Barta bounds for the even (0,0) level of charges 3 and 1 in a plane at R = 0.3

An electron in ℝ² has H = −½Δ − 3/r_A − 1/r_B in atomic units, with A and B fixed 0.3 apart. With ξ = (r_A+r_B)/0.3 and η = (r_B−r_A)/0.3, the even (0,0) state is f(ξ)g(η), where f has no node and g has no node. We enclose its energy E without any integral.

Bounds are rounded outwards (lower ones down, upper ones up). Gaps come from the printed bounds.

The atomic ψ = exp(−6r_A) has Hψ/ψ = −18 − 1/r_B, which has no floor. With both cusps, exp(−6r_A − 2r_B) has Hψ/ψ = −20 − 12cos θ, where AB subtends θ at the electron, so −32 ≤ E ≤ −8.

For E = −(200/9)p², 2r_Ar_B(H−E) acts on fg as the sum of
X = −(ξ²−1)∂² − ξ∂ + p²(ξ²−1) − 1.2ξ and Y = −(1−η²)∂² + η∂ + p²(1−η²) − 0.6η.
X's lowest eigenvalue α and Y's lowest β grow with p and cancel at this level, so α + β ≥ 0 at some p proves E ≥ −(200/9)p². By Barta's inequality they lie within the ranges of Xf/f and Yg/g for positive trial functions.

From below, take p = 0.998, t = (ξ−1)/(ξ+1) in [0,1), and f = (ξ+1)^(0.102) e^(−0.998ξ)h(t). Then Xf/f has the term (1.996×0.602 − 1.2)ξ ≥ 0.001592, and the rest is −0.2546 + 0.0406t − [t(1−t)²h″ + (0.5 − 5.788t + 1.296t²)h′]/h. Put h = exp(∫v dt) with v = −0.007. That makes the rest
−0.2511 + (3×10⁻⁵)t + 0.0092t² − (5×10⁻⁵)t³,
which runs from −0.2511 at t = 0 to −0.2419 at 1. Adding the ξ term's 0.001592, α ≥ −0.250.
Put g = exp(∫v dη) with v = 0.691 + 0.251η − 0.091η². Then Yg/g = 0.9960 − 0.6η − 0.9960η² − (1−η²)(0.7285 + 0.1649η − 0.0628η² − 0.0457η³ + 0.0083η⁴) + η(0.691 + 0.251η − 0.091η²)
= 0.2675 − 0.0739η + 0.0462η² + 0.1196η³ − 0.0710η⁴ − 0.0457η⁵ + 0.0083η⁶,
whose turning and end values are 0.2510 at η = −1, 0.2984 at −0.53, 0.2507 at 0.42, 0.2574 at 0.83 and 0.2510 at 1. So β ≥ 0.250, α + β ≥ 0, and E ≥ −(200/9)(0.998)² ≥ −22.14. Here and below, coefficients are shown rounded, but each step and value uses the exact ones.

From above, take p = 0.9894, and f = (ξ+1)^(0.1064) e^(−0.9894ξ)h(t). Then Xf/f has the term (1.9788×0.6064 − 1.2)ξ ≤ −0.00005568, and the rest is −0.2637 + 0.0419t − [t(1−t)²h″ + (0.5 − 5.7448t + 1.2872t²)h′]/h. Put h = exp(∫v dt) with v = −0.0094. That makes the rest
−0.2590 − 0.0122t + 0.0123t² − (9×10⁻⁵)t³,
whose turning and end values are −0.2590 at t = 0, −0.2621 at 0.50 and −0.2591 at 1. Adding the ξ term's −0.00005568, α ≤ −0.259.
Put g = exp(∫v dη) with v = 0.7211 + 0.2079η − 0.074η². Then Yg/g = 0.9789 − 0.6η − 0.9789η² − (1−η²)(0.7279 + 0.1518η − 0.0635η² − 0.0308η³ + 0.0055η⁴) + η(0.7211 + 0.2079η − 0.074η²)
= 0.2510 − 0.0307η + 0.0204η² + 0.1086η³ − 0.0690η⁴ − 0.0308η⁵ + 0.0055η⁶,
whose turning and end values are 0.1608 at η = −1, 0.2588 at −0.33, 0.2459 at 0.28, 0.2588 at 0.86 and 0.2550 at 1. So β ≤ 0.259, α + β ≤ 0, and E ≤ −(200/9)(0.9894)² ≤ −21.75.

At p = 0.998, α's floor −0.250 becomes −0.253 without the coefficient −0.007. At p = 0.998, β's floor 0.250 becomes −0.44 without the coefficient 0.691, 0.00 without the coefficient 0.251 and 0.16 without the coefficient −0.091. Without (ξ+1)^(0.102), Xf/f would fall like −0.202ξ and give no bound.

Tuning p and the polynomials in the two exponents, of the listed degrees in t and η, gives these bounds on E. It starts from a fit to the finite-difference results below. The slack is how far the floors lie under α and β at the true p.
degrees | lower | upper | gap/(−E) | slack under α, β | time
0, 0 | −74.5 | −10.2 | 293% | 0.004, 0.9 | 4 ms
0, 1 | −32.1 | −20.0 | 55% | 0.004, 0.3 | 40 ms
1, 2 | −23.2 | −21.4 | 8.2% | 0.0001, 0.05 | 80 ms
1, 3 | −22.10 | −21.76 | 1.6% | 0.0001, 0.007 | 80 ms
2, 4 | −21.945 | −21.925 | 0.091% | 5×10⁻⁶, 0.0004 | 80 ms
3, 6 | −21.9371 | −21.9330 | 0.019% | <10⁻⁶, 9×10⁻⁵ | 0.1 s
4, 8 | −21.93512 | −21.93495 | 0.00078% | <10⁻⁶, 4×10⁻⁶ | 0.1 s

Finite differences, uncertified, give E ≈ −21.9350 and α = −β ≈ −0.2547. At degree 3, the best Yg/g touches its floor at −1.00 (weight 0.08), 0.43 (weight 0.46) and 1.00 (weight 0.46), the weights being the Lagrange multipliers of the search for the highest floor. As a distribution these have ⟨η⟩ = 0.58 and ⟨η²⟩ = 0.63, against the true 0.58 and 0.61.